Bazley's bounds for two particles in a one-dimensional trap, with Rydberg-dressed repulsion

Two particles in ℝ have H = ½(p₁² + p₂² + r₁² + r₂²) + V in oscillator units, with V = 50/(64 + r⁶) at distance r. E is the second level with even relative parity (as for bosons) and an unexcited centre of mass.

Bounds are rounded outwards (lower ones down, upper ones up). Gaps come from the printed numbers.

Write the state as f(r) times the free exp(−r²/4). On f, H = 1 + K + V, and means ⟨…⟩ have the weight exp(−r²/2). Here Krᵏ = k rᵏ − k(k − 1) rᵏ⁻², so Kr² = −2 + 2r². ⟨Krᵏ⟩ = 0 gives ⟨r²⟩ = 1, ⟨r⁴⟩ = 3, ⟨r⁶⟩ = 15, ⟨r⁸⟩ = 105 and ⟨r¹⁰⟩ = 945.

K has eigenfunctions f₀ = 1 and f₁ = 1 − r², at 0 and 2, and ⟨f₁²⟩ = ⟨1 − 2r² + r⁴⟩ = 1 − 2 + 3 = 2. If P projects on the first n, Schwarz's inequality gives Bazley's V ≥ P(PV⁻¹P)⁻¹P. K plus this smaller operator is an n × n matrix with all other levels untouched, so its levels are lower bounds. V⁻¹ = (64 + r⁶)/50 needs
⟨f₀|64 + r⁶|f₀⟩ = ⟨64 + r⁶⟩ = 64 + 15 = 79
⟨f₀|64 + r⁶|f₁⟩ = ⟨64 − 64r² + r⁶ − r⁸⟩ = 64 − 64 + 15 − 105 = −90
⟨f₁|64 + r⁶|f₁⟩ = ⟨64 − 128r² + 64r⁴ + r⁶ − 2r⁸ + r¹⁰⟩ = 878.
Normalized, V⁻¹ ≈ [[1.580, −1.273], [−1.273, 8.780]], which is inverted before rounding.
For n = 2, inverting and adding K gives [[0.717, 0.104], [0.104, 2.129]], with second eigenvalue 1.423 + √(0.706² + 0.104²) ≈ 2.137 < 4, so E − 1 ≥ 2.136.

Rayleigh–Ritz in the same functions gives upper bounds. Here are the bounds on E − 1, with gaps relative to V's shift of this level, about 0.350.
n | lower | upper | gap
2 | 2.136 | 2.377 | 69%
3 | 2.269 | 2.352 | 24%
4 | 2.328 | 2.350 | 6.3%
8 | 2.3466 | 2.3496 | 0.86%
16 | 2.349457 | 2.349557 | 0.029%
32 | 2.3495553 | 2.3495566 | 0.00037%
Inner projections and Rayleigh–Ritz on 24 powers of r, odd ones included (0.27 s), give 2.34955624 ≤ E − 1 ≤ 2.34955658. Altogether 3.34955624 ≤ E ≤ 3.34955658.